Ground-state bootstrap of coupled anharmonic modes

On the whole of ℝ², with ħ = 1, H = ½(p_x² + p_y²) + V and
  V = −2x² + 0.5x⁴ + 0.5y² + 0.5y⁴ + 0.5x²y + 0.25x²y².
Bound the ground energy E₀ on both sides.

Bounds, including derived ones, are rounded outwards (lower ones down, upper ones up). Widths and growth factors come from the printed numbers, and keep two significant digits.

The ground state is invariant under x → −x. The partial derivatives of V are
  V_x = 2x³ + 0.5xy² + xy − 4x
  V_y = 0.5x²y + 2y³ + 0.5x² + y
Stationarity, ⟨[H, O]⟩ = 0, gives
  O = xp_x: ⟨p_x²⟩ = 2⟨x⁴⟩ + 0.5⟨x²y²⟩ + ⟨x²y⟩ − 4⟨x²⟩
  O = yp_y: ⟨p_y²⟩ = 0.5⟨x²y²⟩ + 2⟨y⁴⟩ + 0.5⟨x²y⟩ + ⟨y²⟩
  O = p_y: 0.5⟨x²y⟩ + 2⟨y³⟩ + 0.5⟨x²⟩ + ⟨y⟩ = 0
So E₀ = ⟨ε⟩, with ε = 1.5x⁴ + 0.75x²y² + 1.5y⁴ + 1.25x²y − 4x² + y².

Every state has ⟨O†O⟩ ≥ 0, and the ground state also has ⟨O†[H, O]⟩ ≥ 0, as O cannot lower its energy. For O = ∂_x + W, with a polynomial W, these are ⟨P⟩ ≥ 0 and ⟨N⟩ ≥ 0, where
  P = xV_x + W² − W_x, N = ½V_xx − 2WV_x + 0.5|∇W|², and likewise in the other variables.

From below:
  O = ∂_x + 0.2x: P₁ = 2x⁴ + 0.5x²y² + x²y − 3.96x² − 0.2
  O = ∂_y + 0.1 + 1.6y + 0.2x² − 0.3y²: P₂ = 0.04x⁴ + 0.38x²y² + 2.09y⁴ + 1.14x²y − 0.96y³ + 0.04x² + 3.5y² + 0.92y − 1.59
  ε − 0.5P₁ − 0.5P₂ = 0.48x⁴ + 0.31x²y² + 0.455y⁴ + 0.18x²y + 0.48y³ − 2.04x² − 0.75y² − 0.46y + 0.895
This equals −1.4 + vᵀGv, where the positive pivots of G's Gaussian elimination show that it is a sum of squares:
  v = (y², x², y, 1), G = [0.455, 0.155, 0.24, −0.46; 0.155, 0.48, 0.09, −1.02; 0.24, 0.09, 0.17, −0.23; −0.46, −1.02, −0.23, 2.295], pivots ≈ 0.46, 0.43, 0.043, 0.066
Hence E₀ ≥ −1.4.

From above:
  O = ∂_x + 1.1x: N₃ = −4.4x⁴ − 1.1x²y² − 2.2x²y + 11.8x² + 0.25y² + 0.5y − 1.395
  O = ∂_y + 2.2y: N₄ = −2.2x²y² − 8.8y⁴ − 2.2x²y + 0.25x² − 1.4y² + 2.92
  −ε − 0.343N₃ − 0.236N₄ + 0.071V_y = 0.0092x⁴ + 0.1465x²y² + 0.5768y⁴ + 0.0593x²y + 0.142y³ − 0.0709x² − 0.75535y² − 0.1005y − 0.210635
This equals −0.5 + Σ vᵀGv:
  v = (y², x², y, 1), G = [0.5768, 0.05925, 0.071, −0.39; 0.05925, 0.0092, 0.01065, −0.04295; 0.071, 0.01065, 0.02465, −0.05025; −0.39, −0.04295, −0.05025, 0.289365], pivots ≈ 0.58, 0.0031, 0.012, 0.023
  v = (xy, x), G = [0.028, 0.019; 0.019, 0.015], pivots ≈ 0.028, 0.0021
Hence E₀ ≤ 0.5.

Give weight 1 to x and y and weight 2 to each momentum. Both conditions, for all O up to a total weight, and stationarity, for products of two such O, form a semidefinite program in the moments. Its least and greatest ⟨H⟩ bound E₀, and its duals are checked exactly. The width between the bounds is relative to the zero-point energy, E₀ − min V ≈ 2.09.

constraints | free moments | lower | upper | width | seconds
⟨V⟩ with position moments only | 8 | −2.2424 | none | — | 0.02
weight 2, without ⟨O†[H, O]⟩ ≥ 0 | 7 | −1.31 | none | — | 0.03
weight 2 (8 operators) | 10 | −1.31 | 0.46 | 0.85 | 0.05
weight 3 (16 operators) | 20 | −0.27 | 0.25 | 0.25 | 0.09
weight 4 (30 operators) | 30 | −0.1515 | −0.04 | 0.053 | 0.2
weight 5 (50 operators) | 48 | −0.14772 | −0.1329 | 0.0071 | 1
weight 6 (80 operators) | 65 | −0.1475804 | −0.147542 | 1.8×10⁻⁵ | 5
weight 7 (120 operators) | 93 | −0.14757709 | −0.14757697 | 5.7×10⁻⁸ | 20

Trial states give E₀ ≤ −0.132 (Hartree product) and E₀ ≤ −0.14757703 (60 oscillator states a variable). The bootstrap's upper bound passes the first at weight 5.

With constraints left out at weight 6, each bound's distance from the opposite end of the best interval, [−0.14757709, −0.14757703], grows by the factor in brackets:

restriction | lower | upper
momenta appear in no product | −0.36 (×63000) | 0.30 (×13000)
no product of two momenta | −0.14782 (×72) | −0.065 (×2400)
⟨O†O⟩ only without momenta | −0.147595 (×5.3) | −0.1451 (×71)
⟨O†O⟩ only to weight 5 | −0.147590 (×3.8) | −0.14658 (×28)
no O of weight 6 acts on y | −0.1475862 (×2.7) | −0.1446 (×85)

The same constraints bound other means. The further columns are uncertified.

mean of | certified at weight 6 | a loose optimum at weight 2, without ⟨O†[H, O]⟩ ≥ 0 | Hartree product state
y | [−0.20437, −0.20435] | −0.27 | −0.21
x² | [1.41984, 1.41992] | 2.073 | 1.42
y² | [0.31895, 0.31897] | 0.36 | 0.32
x²y² | [0.46490, 0.46493] | 0.74 | 0.45
x⁴ | [3.26378, 3.26399] | 4.295 | 3.24
p_x² | [0.72181, 0.72195] | 0.12 | 0.72

The loose optimum has ⟨x⁴⟩/⟨x²⟩² = 1.00, as if |x| took a single value, while the true ratio is in [1.618, 1.620]. The covariance of x² and y² is in [0.01198, 0.01208], so they are correlated. The variance of x is at least 1.419, so the dipole sum rule makes its polarizability at least 4 × 1.419² ≥ 8.054.